A stack of four layers of electrons

Fermions with the Coulomb interaction fill parallel planes, each with density 1/(πr_s²) and a neutralizing background in that plane, with no tunnelling. In Hartree units, we bound the ground-state energy per particle, ε, for d = 1.5, 3 and 8.

Layer | Height z | Charge | r_s | Flavours | Principal masses
1 | 0 | −1 | 4 | 4 | 5, 20
2 | d | −1 | 6 | 6 | 1, 9
3 | 2d | −1 | 3 | 4 | 0.5
4 | 4d | −1 | 6 | 1 | 1, 9

Bounds on ε are rounded outwards (lower ones down, upper ones up). Gaps and the trial's gain come from the printed numbers.

A layer with ν flavours has kinetic energy at least t = 1/(ν m r_s²), and its Fermi sea has the exchange energy −8/(3π√ν r_s), with m the masses' geometric mean and exchange reduced by the ellipse. From above, each layer is independently a sea, a polarized sea or a crystal (a polarized determinant of Gaussians on a triangular lattice). Let x be its share of the particles.

Layer | Share x | t | Exchange | Best state | Kinetic | Potential
1 | 9/33 | 0.00156 | −0.103 | crystal | 0.0216 | −0.2569
2 | 4/33 | 0.00154 | −0.0537 | crystal | 0.0267 | −0.1624
3 | 16/33 | 0.0556 | −0.141 | sea | 0.0556 | −0.1415
4 | 4/33 | 0.00926 | −0.131 | crystal | 0.0267 | −0.1624
So Σxt = 0.0287 and ε ≤ −0.138.

From below (Onsager, Lieb–Narnhofer), smear each charge of layer i, and its background, over a ball of radius Rᵢ, and let zᵢⱼ be the layers' distances. By Newton's theorem that can only lower repulsion. The smeared energy is positive, once the self-energies 3x/(5R) are added. A sheet's potential is −2πn|z|, so unsmearing the backgrounds costs xᵢ⟨|zᵢⱼ + h − h′| − zᵢⱼ⟩/r_s,j² for each ordered pair of layers, h and h′ being heights in their balls. Within a layer that's 18xR/(35r_s²). For hollow shells 3/5 and 18/35 become 1/2 and 2/3.

d = 1.5 | 1 | 2 | 3 | 4
R | 3.2 | 2.8 | 2.7 | 3.9
R/r_s | 0.80 | 0.47 | 0.90 | 0.65
self-energy | 0.0511 | 0.0260 | 0.1077 | 0.0186
own background | 0.0281 | 0.0048 | 0.0748 | 0.0068
The overlap 2–3 (2.8 + 2.7 > 1.5) costs 0.0102, 1–2 (3.2 + 2.8 > 1.5) costs 0.0072, 1–3 (3.2 + 2.7 > 3) costs 0.0043 and 3–4 (2.7 + 3.9 > 3) costs 0.0036. The remaining overlaps 1–4 and 2–4 together cost less than 0.0001. So ε ≥ 0.0287 − 0.2034 − 0.1145 − 0.0254, which certifies −0.315.

d = 3 | 1 | 2 | 3 | 4
R | 3.9 | 3.5 | 3.1 | 5.6
R/r_s | 0.98 | 0.58 | 1.0 | 0.93
self-energy | 0.0420 | 0.0208 | 0.0938 | 0.0130
own background | 0.0342 | 0.0061 | 0.0859 | 0.0097
The overlap 2–3 (3.5 + 3.1 > 3) costs 0.0034, 1–2 (3.9 + 3.5 > 3) costs 0.0032 and 3–4 (3.1 + 5.6 > 6) costs 0.0004. The remaining overlaps 1–3 and 2–4 together cost less than 0.0001. So ε ≥ 0.0287 − 0.1696 − 0.1359 − 0.0071, which certifies −0.284.

d = 8 | 1 | 2 | 3 | 4
R | 4.3 | 6.2 | 3.2 | 6.5
R/r_s | 1.1 | 1.0 | 1.1 | 1.1
self-energy | 0.0381 | 0.0117 | 0.0909 | 0.0112
own background | 0.0377 | 0.0107 | 0.0887 | 0.0113
The overlaps 1–2 and 2–3 together cost less than 0.0001. So ε ≥ 0.0287 − 0.1519 − 0.1484 − 0.0001, which certifies −0.272.

ε ≥ | d = 1.5 | d = 3 | d = 8
equal shells | −0.334 (R = 2.4) | −0.303 (R = 2.8) | −0.294 (R = 3.1)
unequal shells | −0.330 | −0.297 | −0.284
unequal balls | −0.315 | −0.284 | −0.272
best gap/0.167, the trial's gain over Σxt | 106% | 87% | 80%